Cutting a C₁₂H₁₂ hydrocarbon with one square into fragments: lower bounds in the Hubbard model

The molecule is C₁₂H₁₂, with the SMILES C=CC=C(C=C)C1=CC(C=C)=C1. Its 12 carbons, numbered in that order, have one π orbital each, and the 12 bonds are 1–2–3–4–5–6, 7–8–9–10–11, 4–7, 7–12 and 9–12. The Hamiltonian is H = −t Σ hᵢⱼ + U Σ nᵢ↑nᵢ↓, where hᵢⱼ = Σσ (c†ᵢσ cⱼσ + h.c.) hops along a bond. Here t = 1 and U = 2, so energies are in units of t.

We bound E₀, the lowest energy of this finite lattice model with 12 π electrons, using interacting pieces of at most six atoms.

Bounds are rounded outwards (lower ones down, upper ones up), unless marked “about”. Gaps and percentages come from the printed numbers.

From above, the best determinant found, which breaks spin symmetry with |n↑ − n↓| up to 0.66, gives −8.793 and a Lanczos vector of spin 0 over 853,776 determinants gives E₀ ≤ −9.524, with a hopping energy of −13.2. For a lower bound, put xᵢ = nᵢ − 1 and qᵢ = xᵢ²/2. Since Σxᵢ = 0, the on-site terms equal 2Σqᵢ. If H is cut into pieces, E₀ is at least the sum of their lowest eigenvalues, each taken over all electron numbers N and spins S (Anderson's bound).

Start with the bonds. Each term is shared equally among those of the 12 pieces that contain it. Like pieces share a row.

piece | how many | N, S | energy ≥
−h₁₂ + 2q₁ + q₂ | 3 | 2, 0 | −1.38601
−h₂₃ + q₂ + q₃ | 1 | 2, 0 | −1.56156
−h₃₄ + q₃ + (2/3)q₄ | 7 | 2, 0 | −1.62628
−h₄₇ + (2/3)(q₄ + q₇) | 1 | 2, 0 | −1.69426

So E₀ ≥ −3×1.38601 − 1.56156 − 7×1.62628 − 1.69426 = −18.79781. The pieces' ground states disagree: ⟨q₅⟩ is 0.162 in {5, 6} but 0.199 in {4, 5} (the symmetry-averaged trial state has 0.165). Moving a little of a term to the piece where it contributes the higher energy raises the sum.

The next table tunes the shares, then adds a free-electron piece that spans the whole graph (its minimum is −Σ|one-electron levels|), and then lets overlapping pieces trade terms Sᵢ·Sⱼ, xᵢxⱼ and longer hops that cancel in the sum. A piece that lies inside a larger one is dropped. A linking piece is a bond that those rings miss, with its neighbours if that makes at most six.

pieces | how many | atoms in each | equal | tuned | free piece | trades | gap/hopping energy | seconds
bonds | 12 | 2 | −18.798 | −18.739 | −12.501 | −12.501 | 23% | 1.7
stars (an atom and its neighbours) | 9 | 3–4 | −12.060 | −11.029 | −10.646 | −10.610 | 8.2% | 3.6
connected triples | 15 | 3 | −13.176 | −12.185 | −11.015 | −10.955 | 11% | 4.2
squares with linking pieces | 6 | 4–6 | −11.391 | −10.260 | −10.251 | −10.020 | 3.8% | 11
connected sets of four | 19 | 4 | −13.166 | −10.388 | −10.378 | −10.208 | 5.2% | 8.8
bonds with all their neighbours | 7 | 4–6 | −11.567 | −10.194 | −10.184 | −9.883 | 2.7% | 14

For the bonds with all their neighbours, the three steps remove 67%, 0.5% and 15% of the equal shares' gap. Without the free piece, the tuned bonds do worse than simply dropping U, which gives about −14.17.

Here is a whole certificate on the bonds with all their neighbours, with the shares from the column “tuned” rounded. A piece's slack is its mean in the trial state less its bound.

piece | copies | N, S | energy ≥ | slack
−(h₁₂ + h₂₃) − 0.2h₃₄ + 2(q₁ + q₂) + 1.5q₃ − 0.3q₄ | 1 | 3, 1/2 or 5, 1/2 | −2.070 | 0.108
−0.2(h₃₄ + h₄₇) − 0.1h₄₅ + 0.25q₃ + 0.55q₄ | 1 | tie, 3 to 5 electrons | −0.444 | 0.070
−0.4h₃₄ − 0.8h₄₅ − 0.35h₄₇ − h₅₆ + 0.15q₃ + 1.45q₄ + 2(q₅ + q₆) − 0.1q₇ | 1 | 4, 0 or 6, 0 | −2.328 | 0.116
−0.2(h₃₄ + h₄₇) − 0.1h₄₅ + 0.1q₃ + 0.55q₄ + 0.2q₇ | 1 | 4, 1 | −0.435 | 0.069
−0.25h₄₇ − 0.9(h₇₈ + h₇,₁₂) − 0.7(h₈₉ + h₉,₁₂) − 0.25q₄ + 1.75q₇ + 1.7(q₈ + q₁₂) + 0.8q₉ | 1 | 4, 0 or 6, 0 | −2.509 | 0.194
−0.1(h₇₈ + h₇,₁₂) − 0.15(h₈₉ + h₉,₁₂) − 0.05h₉,₁₀ + 0.15q₇ + 0.25(q₈ + q₉ + q₁₂) − 0.05q₁₀ | 1 | 5, 1/2 | −0.414 | 0.037
−0.15(h₈₉ + h₉,₁₂) − 0.95h₉,₁₀ − h₁₀,₁₁ + 0.05(q₈ + q₁₂) + 0.95q₉ + 2.05q₁₀ + 2q₁₁ | 1 | 5, 1/2 | −2.044 | 0.127

So E₀ ≥ −2.070 − 0.444 − 2.328 − 0.435 − 2.509 − 0.414 − 2.044 = −10.244. The slacks add up to 0.721, which is this certificate's gap up to rounding, and 27% of that lies in the piece on {4, 7, 8, 9, 12}. The best entry in the table of all the cuts gives −9.883 ≤ E₀ ≤ −9.524.